Spin conditions in density-matrix bounds: VH⁺, (5e, 6o)

The bond length is set to 1.63 Å. H is the Coulomb Hamiltonian of 5 electrons in the 6 natural orbitals of a CASSCF/def2-SVP solution, averaged equally over ⁴A₂ and ²A₁, with 9 inner orbitals (5 a₁, 2 b₁, 2 b₂) kept full. This finite model is defined by its integrals in double precision, and its lower bounds say nothing about the continuum.

Orbitals (C2v labels; main atomic weights):
1 (a₁): σ; H 1s 71%, V 3d 14%
2 (b₁), 3 (b₂): V 3dπ
4 (a₁), 5 (a₂): V 3dδ
6 (a₁): σ*; V 4s 40%, H 1s 27%, non-valence 15%

The determinant Φ with occupations |211100⟩ and unpaired spins up lies at −943.0777 hartree. E is H's lowest quartet eigenvalue, in millihartree (mEh) from there, and −E will be called the correlation energy. How much does each way of imposing the spin tighten the lower bound, and can the bounds order the quartet and the doublet of this H?

Energy bounds are rounded outwards (lower ones down, upper ones up). The gaps and percentages that follow come from the printed numbers, and are rounded up where marked ≤.

⟨H⟩ is linear in the one- and two-electron density matrices (the moments), so its minimum under conditions that every state obeys is a lower bound, here certified in interval arithmetic. The minimizing moments are called the optimum. With annihilators a, occupations n = a†a and their total N, ⟨B†B⟩ ≥ 0 for any linear combination B of monomials aa (D), a†a† (Q) or a†a (G). For aaa (T1) or a†aa (T2), the three-electron terms cancel in ⟨B†B + BB†⟩ ≥ 0. T2′ is ⟨B†B + CC†⟩ ≥ 0, where C is of type a†aa and B adds single annihilators to it.

Full CI (22 ⁴A₂ functions) gives a state Ψ with the leading weights |211100⟩ 0.980, |011102⟩ 0.017, |111101⟩ 0.0028 and occupations 1.962, 1.000, 1.000, 1.000, 0.000, 0.037. Ψ proves E ≤ −19.153 and is numerically exact, so a lower bound's gap to that is its own slack. The lowest doublet (²A₁, led by |211010⟩ 0.463, |220100⟩ 0.258) is at most 53.540 and the lowest sextet (⁶A₁, led by |111110⟩ 0.914, |011111⟩ 0.086) is at most 118.8.

With only ⟨X(N − 5)⟩ = 0, for X = 1 or a†a, every spin is admitted. ⟨X(S_z − 3/2)⟩ = 0 admits every S ≥ 3/2. ⟨S²⟩ = 15/4 on spin-averaged moments admits mixtures, such as 5/8 doublet and 3/8 sextet (5/8×3/4 + 3/8×35/4 = 15/4). Those trial states give 5/8×53.540 + 3/8×118.8 ≈ 78.0, which is above E, so this mixture does no harm. One can also fix ⟨S²⟩ together with any S_z of the quartet. In the top component, S_z = 3/2, which is Ψ's and has 4 ↑ and 1 ↓ electrons, ⟨S₋S₊⟩ = 15/4 − 3/2×5/2 = 0, so ⟨XS₊⟩ = 0 as well.

Lower bounds on E, with gaps over the correlation energy:
imposed | moments | DQG | DQG+T1 | DQG+T1+T2′ | seconds | ⟨S²⟩ at DQG
no spin | 120 | −26.66 (39%) | −24.33 (27%) | −21.16 (10%) | 0.04/0.06/0.2 | 3.70
S², averaged | 120 | −26.52 (38%) | −24.33 (27%) | −21.16 (10%) | 0.04/0.06/0.2 | 3.75
S_z = 3/2 alone | 276 | −19.201 (0.25%) | −19.154 (≤ 0.0053%) | −19.154 (≤ 0.0053%) | 0.1/0.2/0.9 | 3.75
S², S_z = 1/2 | 276 | −25.91 (35%) | −21.52 (12%) | −19.697 (2.8%) | 0.09/0.2/0.7 | 3.75
S², S_z = 3/2, S₊ | 276 | −19.198 (0.23%) | −19.154 (≤ 0.0053%) | −19.154 (≤ 0.0053%) | 0.1/0.2/0.8 | 3.75

The top component closes 99.4% of the averaged DQG gap. In a true quartet, the projection theorem gives that component's n↑, n↓ = n/2 ± 2/5 ⟨s·S⟩ for an orbital with occupation n and spin s. At the DQG optima (uncertified):
orbital | n↑, n↓ in Ψ | top component | averaged n | averaged ⟨s·S⟩ | implied n↑, n↓
1 | 0.982, 0.980 | 0.982, 0.980 | 1.949 | −0.028 | 0.963, 0.986
2 | 0.999, 0.001 | 0.999, 0.001 | 0.905 | 1.141 | 0.909, −0.004
3 | 0.999, 0.001 | 0.999, 0.001 | 0.905 | 1.141 | 0.909, −0.004
4 | 1.000, 0.000 | 0.998, 0.000 | 0.611 | 0.750 | 0.606, 0.006
5 | 0.000, 0.000 | 0.003, 0.000 | 0.586 | 0.717 | 0.580, 0.006
6 | 0.019, 0.018 | 0.019, 0.018 | 0.044 | 0.027 | 0.033, 0.011
No quartet has n₂↓ = −0.004 or n₃↓ = −0.004.

Even in the top component, the DQG optimum violates T1, for example on orbitals 4, 5 [V 3dδ]. For B = a₅↑a₄↓a₄↑ (braces are anticommutators), {B†, B} = n₄↑n₄↓n₅↑ + (1−n₄↑)(1−n₄↓)(1−n₅↑) = 1 − n₄↑ − n₄↓ − n₅↑ + n₄↑n₄↓ + n₄↑n₅↑ + n₄↓n₅↑ has the rounded mean 0.0000 in Ψ, but −0.0003 in that optimum. Alone, this inequality gives E ≥ −19.191, closing 16% of the gap.

There too, the DQG optimum violates T2, for example on orbitals 1 [σ], 5 [V 3dδ] and 6 [σ*]. Take B₁ = a†₅↑a₁↓a₁↑ and B₂ = a†₅↑a₆↑a₁↓.
rounded mean of | Ψ | DQG
{B₁†, B₁} = n₁↑n₁↓(1−n₅↑) + (1−n₁↑)(1−n₁↓)n₅↑ = n₅↑ + n₁↑n₁↓ − n₁↑n₅↑ − n₁↓n₅↑ | 0.97954 | 0.97719
{B₂†, B₂} = n₁↓(1−n₅↑)n₆↑ + (1−n₁↓)n₅↑(1−n₆↑) | 0.00118 | 0.00069
{B₁†, B₂} = −[n₁↓(1−n₅↑) − (1−n₁↓)n₅↑]a†₁↑a₆↑ = −(n₁↓ − n₅↑)a†₁↑a₆↑ | −0.02885 | −0.02959
In the last column the cross term's size exceeds the Cauchy–Schwarz limit √(0.97719×0.00069) = 0.02597. For B = B₁ + 26B₂, ⟨B†B + BB†⟩ = 0.97719 + 676×0.00069 − 52×0.02959 = −0.09505, against 0.27702 in Ψ. Alone, this 2×2 block gains next to nothing.

With averaged moments, the DQG optimum violates T1, for example on orbitals 1 [σ], 2 [V 3dπ] and 4 [V 3dδ]. Take B₁ = a₄↑a₂↓a₂↑ and B₂ = a₂↓a₂↑a₁↑.
rounded mean of | averaged Ψ | DQG
{B₁†, B₁} = n₂↑n₂↓n₄↑ + (1−n₂↑)(1−n₂↓)(1−n₄↑) = 1 − n₂↑ − n₂↓ − n₄↑ + n₂↑n₂↓ + n₂↑n₄↑ + n₂↓n₄↑ | 0.000 | 0.064
{B₂†, B₂} = n₁↑n₂↑n₂↓ + (1−n₁↑)(1−n₂↑)(1−n₂↓) | 0.000 | 0.005
{B₁†, B₂} = [n₂↑n₂↓ − (1−n₂↑)(1−n₂↓)]a†₄↑a₁↑ = −(1 − n₂↑ − n₂↓)a†₄↑a₁↑ | 0.000 | −0.031
In the last column the cross term's size exceeds the Cauchy–Schwarz limit √(0.064×0.005) = 0.018. For B = B₁ + 2B₂, ⟨B†B + BB†⟩ = 0.064 + 4×0.005 − 4×0.031 = −0.040, against 0.000 in the averaged Ψ.

The doublet is bounded with averaged moments and ⟨S²⟩ = 3/4. With the top component's bounds and the two trial energies, that encloses its height above the quartet.
conditions | doublet ≥ | at least | at most
DQG | 22.0 | 22.0 − (−19.153) = 41.153 | 53.540 − (−19.198) = 72.738
DQG+T1 | 36.31 | 36.31 − (−19.153) = 55.463 | 53.540 − (−19.154) = 72.694
DQG+T1+T2′ | 45.02 | 45.02 − (−19.153) = 64.173 | 53.540 − (−19.154) = 72.694
DQG proves that the quartet is the lower of the two in these orbitals, and the last rung pins the splitting to a width of 8.521, or 12% of the trial energies' difference.